Closed-form bounds for a C₂₂H₁₆ hydrocarbon with four hexagons in the Hubbard model

The molecule is C₂₂H₁₆, with the SMILES C=Cc1cccc2ccc3c(-c4ccccc4)cccc3c12. Its 22 carbons, numbered in that order, have one π orbital each, and the 25 bonds are 1–2–…–17, 18–19–20–21–22, 3–22, 7–22, 10–21, 11–18 and 12–17. The Hamiltonian is H = −t Σ hᵢⱼ + U Σ nᵢ↑nᵢ↓, where hᵢⱼ = Σσ (c†ᵢσ cⱼσ + h.c.) hops along a bond. Here t = 1 and U = 1, so energies are in units of t.

We bracket E₀, the lowest energy of this finite lattice model with 22 π electrons, from the bond graph and its spectrum. Working figures are rounded, while bounds come from interval arithmetic.

Bounds are rounded outwards (lower ones down, upper ones up), and working figures to the nearest. Gaps and percentages come from the printed bounds.

The graph is bipartite, with the 11 atoms 1, 3, 5, 7, 9, 11, 13, 15, 17, 19 and 21 on one sublattice and 11 on the other, so by Lieb's theorem the ground state has spin 0. Its adjacency matrix A has no zero eigenvalues, and the eigenvalues are ±x, where y = x² solves y¹¹ − 25y¹⁰ + 265y⁹ − … − 100 = 0. So x = 2.508, 2.216, 1.918, 1.644, 1.414, 1.346, 1 (three times), 0.590 and 0.508. Dropping the repulsion gives E₀ ≥ −2Σx ≥ −30.289.

At half filling the repulsion equals 0.5Σ(nᵢ − 1)². Give each atom all of its repulsion and half of each hop. Its d neighbours act as one orbital with hopping √d/2, so that star's lowest energy is 0.25 − √(0.0625 + d). With one of degree 1, 14 of degree 2 and seven of degree 3, E₀ ≥ −0.7808 − 14×1.1862 − 7×1.5000 = −27.8876.

Langer and Mattis's bound splits H − 5.5 by spin, into two copies of Tσ + 0.25Σsᵢ(nᵢσ − ½), where Tσ is one spin's hopping and sᵢ = 2nᵢ,−σ − 1 = ±1 is conserved. With s the diagonal matrix of those signs, each is at least −½tr√(A² + 0.0625 − 0.25(As + sA)). Changing sign on one sublattice reverses only the last term, so by concavity it can be dropped:
E₀ ≥ 5.5 − tr√(A² + 0.0625) ≈ 5.5 − 2(2.520 + 2.230 + 1.934 + 1.663 + 1.436 + 1.369 + 3×1.031 + 0.641 + 0.566) = −25.404, and the certified bound is E₀ ≥ −25.404.

From above, the free determinant has double occupancy 1/4 on each atom, so E₀ ≤ 5.5 − 2Σx ≤ −24.788.

The free determinant Φ can also be mixed with Σ(nᵢ↑ − ½)(nᵢ↓ − ½)Φ. Φ's bond orders pᵢⱼ = (sign A)ᵢⱼ are 0.903 (1–2), 0.420 (2–3), 0.638 (3–4), 0.537 (3–22), 0.639 (4–5), 0.696 (5–6), 0.569 (6–7), 0.509 (7–8), 0.548 (7–22), 0.768 (8–9), 0.520 (9–10), 0.531 (10–11), 0.544 (10–21), 0.384 (11–12), 0.651 (11–18), 0.614 (12–13), 0.678 (13–14), 0.659 (14–15), 0.636 (18–19), 0.694 (19–20), 0.582 (20–21) and 0.473 (21–22) up to symmetry. Before rounding, they have Σp⁴ = 4.133 over all pairs and Σp³ = 6.093 over bonds. By Wick's theorem the new state has norm² v = (22 + 2×4.133)/16 = 1.892, and lies (30.288 + 2×6.093)/(4v) = 5.612 above Φ. This two-state mixture has about −24.788 + 2.806 − √(2.806² + v), and gives E₀ ≤ −25.107.

With the two-state mixture, −25.404 ≤ E₀ ≤ −25.107, a gap of 1.2% of that state's binding energy from separate atoms. Redoing the closed-form constructions at other U gives:

U | E₀ ≥ | ≤ free determinant | ≤ two-state mixture | gap to the best of these
0.25 | −28.953 | −28.913 | −28.934 | 0.066%
0.5 | −27.695 | −27.538 | −27.621 | 0.27%
2 | −21.612 | −19.288 | −20.411 | 5.9%
3 | −18.651 | −13.788 | −15.971 | 17%
4 | −16.306 | −8.288 | −11.657 | 40%